Building the Kantorovich potential of four electrons on 9 sites of a square lattice

A finite lattice model has four electrons, at most one per site. The sites are A (2,0), B (3,0), C (0,1), D (3,1), E (4,1), F (1,2), G (2,2), H (1,3), J (2,3):

      A B
  C     D E
    F G
    H J

The screened pair energy 100 exp(−r/2)/r is rounded to w = 61, 35, 18, 15, 9, 7, 7, 5, 3 at squared distances r² = 1, 2, 4, 5, 8, 9, 10, 13, 16. The mean occupations are ρ = A 0.3, B 0.7, C 0.6, D 0.7, E 0.3, F 0.2, G 0.5, H 0.2, J 0.5. A plan is a mixture of configurations (lists of occupied sites) with these means, and V is the least mean repulsion of any plan. No quantum state with these occupations has less.

The pair energies are
   B  C  D  E  F  G  H  J
A 61 15 35 15 15 18  7  7
B     7 61 35  9 15  5  7
C        7  3 35 15 15  9
D          61 15 35  9 15
E              7 15  5  9
F                61 61 35
G                   35 61
H                      61

Given any potential u on the sites, call a configuration's repulsion minus its sum of u its net energy. If c is the lowest of the 126 net energies, averaging gives V ≥ c + Σ u_i ρ_i. Start from u = 0. The lowest configuration is ACEJ, so V ≥ c = 15 + 15 + 7 + 3 + 9 + 9 = 58.

If every lowest configuration has at most k electrons in a set S, but ρ(S) > k, raising u on S by δ gains δ(ρ(S) − k), until a fuller configuration ties. Each step scans many sets for an S with a large gain. It lists the configurations that are lowest, then one that ties with them soonest and its present net energy.
1. S = ABDFGHJ has ρ = 3.1 but gets 2 from ACEJ. ACDH has 3 there, at 88, so δ = 30. Now u = (30, 30, 0, 30, 0, 30, 30, 30, 30), c = −2, V ≥ 91.
2. S = BDE has ρ = 1.7 but gets 1 from ACDH, ACDJ, ACEJ, AEFJ. BCEH has 2 there, at 70 − 30 − 30 = 10, so δ = 12. Now u = (30, 42, 0, 42, 12, 30, 30, 30, 30), c = −14, V ≥ 99.4.
3. S = CDEFG has ρ = 2.3 but gets 2 from ACDH, ACDJ, ACEJ, AEFJ, BCEH, BCEJ. BCEG has 3 there, at 90 − 42 − 12 − 30 = 6, so δ = 20. Now u = (30, 42, 20, 62, 32, 50, 50, 30, 30), c = −54, V ≥ 105.4.
4. S = ABDG has ρ = 2.2 but gets at most 2 from ACDH, ACDJ, ACEJ, AEFJ, BCEG, BCEH, BCEJ. ACDG has 3 there, at 125 − 30 − 20 − 62 − 50 = −37, so δ = 17. Now u = (47, 59, 20, 79, 32, 50, 67, 30, 30), c = −88, V ≥ 108.8.
5. S = BFHJ has ρ = 1.6 but gets at most 1 from ACDG, ACDH, ACDJ, BCEG. ADFJ has 2 there, at 122 − 47 − 79 − 50 − 30 = −84, so δ = 4. Now u = (47, 63, 20, 79, 32, 54, 67, 34, 34), c = −92, V ≥ 111.2.
6. S = BDGJ has ρ = 2.4 but gets at most 2 from ACDH, ACDJ, ADFJ, BCDH, BCEG, BCGH. BCDJ has 3 there, at 106 − 63 − 20 − 79 − 34 = −90, so δ = 2. Now u = (47, 65, 20, 81, 32, 54, 69, 34, 36), c = −96, V ≥ 112.
7. S = DEGHJ has ρ = 2.2 but gets 2 from ACDJ, ADFJ, BCDH, BCDJ, BCEG, BCGH. ADGH has 3 there, at 139 − 47 − 81 − 69 − 34 = −92, so δ = 4. Now u = (47, 65, 20, 85, 36, 54, 73, 38, 40), c = −104, V ≥ 112.8.
8. S = BDEFGHJ has ρ = 3.1 but gets at most 3 from ACDJ, ADFJ, ADGH, BCDH, BCDJ, BCEG, BCGH. BDFJ has 4 there, at 142 − 65 − 85 − 54 − 40 = −102, so δ = 2. Now u = (47, 67, 20, 87, 38, 56, 75, 40, 42), c = −110, V ≥ 113.

The lowest configurations can now be mixed into ρ, and such a plan attains the bound:
probability | configuration | repulsion | sum of u
0.3 | BCDJ | 7 + 61 + 7 + 7 + 9 + 15 = 106 | 216
0.3 | BCEG | 7 + 35 + 15 + 3 + 15 + 15 = 90 | 200
0.2 | ADGH | 35 + 18 + 7 + 35 + 9 + 35 = 139 | 249
0.1 | ADFJ | 35 + 15 + 7 + 15 + 15 + 35 = 122 | 232
0.1 | BDFJ | 61 + 9 + 7 + 15 + 15 + 35 = 142 | 252
Hence V = 0.3·106 + 0.3·90 + 0.2·139 + 0.1·122 + 0.1·142 = 113, which is 57.68 below the mean field, Σ_{i<j} w_ij ρ_i ρ_j = 170.68. Relative to that 57.68, the gap was 95% initially, 24% after step 2, 7.3% after step 4, 1.7% after step 6 and 0.35% after step 7.

Since c doesn't depend on ρ, the same u is a tangent bound for every other density:
charge moved | tangent bound | exact | an optimal plan
0.1 from H to G | 113 + 0.1·35 = 116.5 | 119.6 | 0.3 BCEG + 0.2 BCDJ + 0.1 ADFJ + 0.1 ADGH + 0.1 ADGJ + 0.1 BCDG + 0.1 BDFJ
0.2 from E to J | 113 + 0.2·4 = 113.8 | 117.8 | 0.3 BCDJ + 0.2 ADGH + 0.2 BCGJ + 0.1 ADFJ + 0.1 BCEG + 0.1 BDFJ
0.4 from C to A | 113 + 0.4·27 = 123.8 | 141.7 | 0.3 ABEG + 0.2 ADGH + 0.2 BCDJ + 0.1 ABDJ + 0.1 ADFJ + 0.1 BDFJ
0.5 from G to J | 113 − 0.5·33 = 96.5 | 105.4 | 0.4 BCDJ + 0.2 ADHJ + 0.2 BEFJ + 0.1 ACDJ + 0.1 BCEJ